Testing second-order perturbation theory for a three-term power-law potential in two dimensions

A particle in two dimensions has H = −∇² + V with V = r²/2 − 2r − 2/r (ħ²/2m = 1). E₀ is its lowest energy. Let C be the energy through second order in P = r²/2 − 2r. First order is too high and the second-order term is negative, which suggests E₀ ≥ C. Prove or refute this.

Bounds are rounded outwards (lower ones down, upper ones up), and in the proof C is rounded towards E₀. Gaps and percentages come from the rounded numbers as printed.

The ground state has no node, so work among radial states. Here ∇²ψ = ψ″ + ψ′/r, with weight r.

Without P the state is φ = e^(−2r), at energy −4. Averaging over the normalized φ², ⟨rⁿ⁺¹⟩/⟨rⁿ⟩ = (n + 2)/4, so ⟨r⟩ = 1/2, ⟨r²⟩ = 3/8, ⟨r³⟩ = 3/8, ⟨r⁴⟩ = 15/32 and ⟨r⁵⟩ = 45/64. Then the first order is ⟨r²/2 − 2r⟩ = 3/16 − 1. The correction gφ solves −∇²g + 4g′ = −r²/2 + 2r − 13/16, and matching powers gives g = 13r²/64 − r³/24. The second order is
  ⟨g(P + 13/16)⟩ = ⟨−r⁵/48 + 71r⁴/384 − 169r³/384 + 169r²/1024⟩ = −15/1024 + 355/4096 − 169/1024 + 507/8192 = −255/8192
so C = −4 − 13/16 − 255/8192 = −39679/8192 > −4.84363.

Take ψ = (1 + r²/6)φ with φ = e^(−2r), so that ψ′/φ = −r²/3 + r/3 − 2. Averaging over the normalized φ², ⟨rⁿ⁺¹⟩/⟨rⁿ⟩ = (n + 2)/4, so ⟨1/r⟩ = 4, ⟨r⟩ = 1/2, ⟨r²⟩ = 3/8, ⟨r³⟩ = 3/8, ⟨r⁴⟩ = 15/32, ⟨r⁵⟩ = 45/64 and ⟨r⁶⟩ = 315/256. Then
  norm = ⟨r⁴/36 + r²/3 + 1⟩ = 5/384 + 1/8 + 1 = 437/384
  kinetic = ⟨r⁴/9 − 2r³/9 + 13r²/9 − 4r/3 + 4⟩ = 5/96 − 1/12 + 13/24 − 2/3 + 4 = 123/32
  potential = ⟨r⁶/72 − r⁵/18 + r⁴/6 − 13r³/18 + r²/2 − 8r/3 − 2/r⟩ = 35/2048 − 5/128 + 5/64 − 13/48 + 3/16 − 4/3 − 8 = −57511/6144
and E₀ ≤ (123/32 − 57511/6144)/(437/384) = −33895/6992 < −4.84768. That is less than C, so the claim is false.

A valid lower bound. For real W(r), integrating ‖ψ′ + Wψ‖² by parts gives H = A†A + U, with A = d/dr + W and U = V + div W − W², where div W = W′ + W/r (it is enough to treat ψ that vanish near r = 0). As A†A ≥ 0, E₀ ≥ inf U, and a number lies under U if the difference can be written with no negative term. With W = br + a, U = (1/2 − b²)r² − (2ab + 2)r + 2b − a² + (a − 2)/r, and inf U is largest near a = 2.00 and b = −0.405. For W = 2 − 2r/5,
  div W = 2/r − 4/5 and W² = 4r²/25 − 8r/5 + 4
  U = 17r²/50 − 2r/5 − 24/5
  U + 418/85 = 17r²/50 − 2r/5 + 2/17 = (17/50)(r − 10/17)² ≥ 0
so E₀ ≥ −418/85 > −4.91765.

So −4.91765 ≤ E₀ ≤ −4.84768, a gap of 2.1% of the kinetic energy (3.32). Numerically (uncertified) E₀ ≈ −4.848392. On the same scale the lower bound misses it by 2.1%, and the upper by 0.021%. C ≈ −4.843628 lies above the numerical E₀ by 0.14% of that scale.